The anatomy of a DQG certificate for the thioformaldehyde radical anion (H₂CS⁻), (11e, 9o)

The model geometry is planar C2v, with these bond lengths in Å: C–S 1.71; each C–H 1.10. Angle: H1–C–H2 115°. H is the Coulomb Hamiltonian of 11 electrons in the 9 natural orbitals of a ²B₁ CASSCF/cc-pVDZ solution, with 7 inner orbitals (5 a₁, 1 b₁, 1 b₂) kept full. This finite model is defined by its integrals in double precision, and its lower bounds say nothing about the continuum.

Orbitals (C2v labels; main atomic weights):
1 (b₂): S 3p
2 (b₁): π(C–S); S 3p 75%, C 2p 25%
3 (a₁): σ(C–S, C–H); C 2s 47%, H 1s 40%
4 (b₂): σ(C–H); C 2p 51%, H 1s 49%
5 (a₁): σ(C–S); S 3p 47%, C 2p 41%
6 (b₁): π*(C–S); C 2p 72%, S 3p 25%
7 (a₁): σ*(C–S); S 3p 38%, C 2s 33%
8 (a₁): σ*(C–S, C–H); H 1s 43%, C 2p 32%
9 (b₂): σ*(C–H); H 1s 49%, C 2p 44%

The determinant Φ with occupations |222221000⟩ and unpaired spins up lies at −436.5105 hartree. E is H's lowest doublet eigenvalue, in millihartree (mEh) from there, and −E will be called the correlation energy. Which spin and symmetry blocks of the D, Q and G conditions carry the lower bound, and which squares hold its slack?

Energy bounds are rounded outwards (lower ones down, upper ones up). The gaps and percentages that follow come from the printed numbers, except the channels' shares in Φ and Ψ, which are rounded to add up to 100%.

⟨H⟩ is linear in the one- and two-electron density matrices (the moments), so its minimum under conditions that every state obeys is a lower bound, here certified in interval arithmetic. The minimizing moments are called the optimum. With annihilators a, occupations n = a†a and their total N, ⟨B†B⟩ ≥ 0 for any linear combination B of monomials aa (D), a†a† (Q) or a†a (G). For aaa (T1) or a†aa (T2), the three-electron terms cancel in ⟨B†B + BB†⟩ ≥ 0. T2′ is ⟨B†B + CC†⟩ ≥ 0, where C is of type a†aa and B adds single annihilators to it. The moments are averaged over the doublet (Φ's and Ψ's below, too), and obey the sum rules ⟨S²⟩ = 3/4 and ⟨X(N − 11)⟩ = 0 for X = 1 or a†a. So the 11 electrons form 35/2 singlet and 75/2 triplet pairs, and the 7 holes 15/2 and 27/2. The singlet operators are P(p,q) = (a_p↑a_q↓ + a_q↑a_p↓)/√2, P(p,p) = a_p↑a_p↓ and C(p,q) = (a†_p↑a_q↑ + a†_p↓a_q↓)/√2, and the triplets are represented by R(p,q) = a_p↑a_q↑ and M(p,q) = a†_p↑a_q↓. Each condition thus splits into a singlet and a triplet channel, which are matrices with a row for each operator.

Full CI (1,496 ²B₁ functions) gives a state Ψ with the leading weights |222221000⟩ 0.955, |212212100⟩ 0.0075, |222201200⟩ 0.0042, |222021002⟩ 0.0041, |221121011⟩ 0.0037, |221121101⟩ 0.0030 and occupations 1.998, 1.988, 1.981, 1.975, 1.970, 1.011, 0.032, 0.023, 0.023. Ψ proves E ≤ −71.121 and is numerically exact, so a lower bound's gap to that is its own slack. DQG gives E ≥ −88.54 in 0.2 s, a gap of 17.419 mEh, or 24% of the correlation energy.

The multipliers found write H − L = Σ w B†B, with L the bound and w ≥ 0 in mEh, up to the sum rules and the spin average. So in Φ the squares add up to −L = 88.54 mEh. These are the largest, with the leading terms of each normalized B (all such details are uncertified).
block | terms of B that annihilate Φ | its other terms | w | ⟨B†B⟩ in Φ | product
G singlet A₁ | 0.51 C(5,7) + 0.29 C(5,8) + 0.27 C(4,9) + … | 0.20 C(3,3) + 0.20 C(4,4) − 0.18 C(1,1) − 0.13 C(2,2) − 0.11 C(5,5) + … | 1240 | 0.025 | 31.0
G singlet A₁ | 0.57 C(4,9) + 0.37 C(3,8) + 0.32 C(7,8) + … | −0.20 C(4,4) + 0.19 C(5,5) − 0.13 C(3,3) + 0.08 C(9,4) + 0.07 C(2,2) + … | 872 | 0.014 | 12.2
G triplet A₁ | 0.56 M(3,8) + 0.49 M(4,9) − 0.47 M(3,7) + … | −0.08 M(6,6) − 0.07 M(9,4) − 0.05 M(8,5) − 0.04 M(8,3) + 0.04 M(6,2) + … | 675 | 0.014 | 9.45
G triplet B₂ | 0.58 M(3,9) + 0.57 M(4,8) − 0.38 M(4,7) + … | −0.06 M(8,4) − 0.06 M(9,3) + 0.05 M(7,4) + … | 448 | 0.0097 | 4.35
That is 64% of the sum.

In Ψ they add up to the gap, and the bound would be exact if every B annihilated Ψ. These are the largest there.
block | terms of B that annihilate Φ | its other terms | w | ⟨B†B⟩ in Ψ | product
G singlet B₁ | 0.57 C(3,6) − 0.55 C(6,7) + 0.33 C(2,7) + … | −0.10 C(7,6) + 0.09 C(6,3) + 0.06 C(8,6) + 0.02 C(7,2) − 0.02 C(6,5) + … | 274 | 0.0068 | 1.86
G triplet A₁ | 0.56 M(3,8) + 0.49 M(4,9) − 0.47 M(3,7) + … | −0.08 M(6,6) − 0.07 M(9,4) − 0.05 M(8,5) − 0.04 M(8,3) + 0.04 M(6,2) + … | 675 | 0.0014 | 0.945
G singlet A₁ | 0.51 C(5,7) + 0.29 C(5,8) + 0.27 C(4,9) + … | 0.20 C(3,3) + 0.20 C(4,4) − 0.18 C(1,1) − 0.13 C(2,2) − 0.11 C(5,5) + … | 1240 | 0.00076 | 0.942
G singlet B₂ | 0.52 C(3,4) − 0.40 C(7,9) + 0.37 C(8,9) + … | −0.03 C(8,4) − 0.01 C(9,5) + 0.01 C(7,4) + … | 892 | 0.00097 | 0.865
That is 26% of the sum.

Each channel's share of those two sums, over all its squares before rounding, and the bound without it:
channel | rows | in Φ | in Ψ | E ≥ without it | factor on the gap
D singlet | 45 | 5% | 4% | −90.63 | ×1.12
D triplet | 36 | < 1% | 1% | −88.54 | ×1.00
Q singlet | 45 | 10% | 13% | −105.4 | ×1.97
Q triplet | 36 | 1% | 8% | −90.62 | ×1.12
G singlet | 81 | 63% | 50% | −348 | ×15.9
G triplet | 81 | 21% | 24% | −97.2 | ×1.50

Without the G singlet, the optimum violates G, for example on orbitals 3 [σ(C–S, C–H)], 4 [σ(C–H)], 7 [σ*(C–S)] and 9 [σ*(C–H)]. Take B₁ = a†₉↑a₄↑, B₂ = a†₄↓a₉↓ and B₃ = a†₃↑a₇↑.
rounded mean of | Ψ | optimum
B₁†B₁ = n₄↑(1−n₉↑) = n₄↑ − n₄↑n₉↑ | 0.985 | 0.917
B₂†B₂ = (1−n₄↓)n₉↓ = n₉↓ − n₄↓n₉↓ | 0.008 | 0.055
B₃†B₃ = (1−n₃↑)n₇↑ = n₇↑ − n₃↑n₇↑ | 0.003 | 0.039
B₁†B₂ = a†₄↑a₉↑a†₄↓a₉↓ = a†₄↑a†₄↓a₉↓a₉↑ | −0.065 | −0.211
B₁†B₃ = a†₄↑a₉↑a†₃↑a₇↑ = a†₃↑a†₄↑a₉↑a₇↑ | 0.010 | 0.165
B₂†B₃ = a†₉↓a₄↓a†₃↑a₇↑ = −a†₃↑a†₉↓a₇↑a₄↓ | −0.002 | 0.001
For B = B₁ + 2B₂ − 2B₃, the last column gives ⟨B†B⟩ = 0.917 + 4×0.055 + 4×0.039 − 4×0.211 − 4×0.165 − 8×0.001 = −0.219, against 0.745 in Ψ.

Without the Q singlet, the optimum violates Q, for example on orbitals 2 [π(C–S)] and 6 [π*(C–S)]. Take B₁ = a†₆↑a†₆↓ and B₂ = a†₂↑a†₂↓.
rounded mean of | Ψ | optimum
B₁†B₁ = (1−n₆↑)(1−n₆↓) = 1 − n₆↑ − n₆↓ + n₆↑n₆↓ | 0.000 | −0.008
B₂†B₂ = (1−n₂↑)(1−n₂↓) = 1 − n₂↑ − n₂↓ + n₂↑n₂↓ | 0.000 | −0.009
B₁†B₂ = a₆↓a₆↑a†₂↑a†₂↓ = a†₂↑a†₂↓a₆↓a₆↑ | 0.000 | −0.098
The last column's −0.009 for B₂ is already impossible, and the cross term makes it worse. For B = B₁ + B₂, ⟨B†B⟩ = −0.008 − 0.009 − 2×0.098 = −0.213, against 0.000 in Ψ.

Without the G triplet, the optimum violates G, for example on orbitals 5 [σ(C–S)] and 7 [σ*(C–S)]. Take B₁ = a†₅↑a₅↓ and B₂ = a†₇↑a₇↓.
rounded mean of | Ψ | optimum
B₁†B₁ = (1−n₅↑)n₅↓ = n₅↓ − n₅↑n₅↓ | 0.0082 | 0.0064
B₂†B₂ = (1−n₇↑)n₇↓ = n₇↓ − n₇↑n₇↓ | 0.0092 | 0.0006
B₁†B₂ = a†₅↓a₅↑a†₇↑a₇↓ = a†₅↓a†₇↑a₇↓a₅↑ | −0.0042 | −0.0073
In the last column the cross term's size exceeds the Cauchy–Schwarz limit √(0.0064×0.0006) = 0.0020. For B = B₁ + B₂, ⟨B†B⟩ = 0.0064 + 0.0006 − 2×0.0073 = −0.0076, against 0.0090 in Ψ.

Without the D singlet, the optimum violates D, for example on orbitals 6 [π*(C–S)] and 9 [σ*(C–H)]. Take B₁ = a₆↓a₆↑ and B₂ = a₉↓a₉↑.
rounded mean of | Ψ | optimum
B₁†B₁ = n₆↑n₆↓ | 0.011 | 0.021
B₂†B₂ = n₉↑n₉↓ | 0.005 | 0.007
B₁†B₂ = a†₆↑a†₆↓a₉↓a₉↑ | 0.000 | −0.028
In the last column the cross term's size exceeds the Cauchy–Schwarz limit √(0.021×0.007) = 0.012. For B = B₁ + B₂, ⟨B†B⟩ = 0.021 + 0.007 − 2×0.028 = −0.028, against 0.016 in Ψ.

Without the Q triplet, the optimum violates Q, for example on orbitals 1 [S 3p] and 2 [π(C–S)]. For B = a†₁↑a†₂↑, B†B = (1−n₁↑)(1−n₂↑) = 1 − n₁↑ − n₂↑ + n₁↑n₂↑ has the rounded mean 0.000 in Ψ, but −0.003 in that optimum.

Dropping a single symmetry block of G gives these lower bounds, and factors on the gap.
symmetry | rows | singlet | triplet
A₁ | 29 | −337 (×15.3) | −96.4 (×1.45)
A₂ | 12 | −88.80 (×1.01) | −88.54 (×1.00)
B₁ | 16 | −90.98 (×1.14) | −88.87 (×1.02)
B₂ | 24 | −97.2 (×1.50) | −90.39 (×1.11)

Adding three-index channels to DQG, one at a time:
added | rows | E ≥ | gap closed | seconds
T1 doublet | 240 | −78.37 | 58% | 0.4
T1 quartet | 84 | −86.72 | 10% | 0.2
T2′ doublet | 738 | −71.588 | 97% | 2.7
T2′ quartet | 324 | −79.16 | 54% | 0.5
all four | 1386 | −71.588 | 97% | 3.5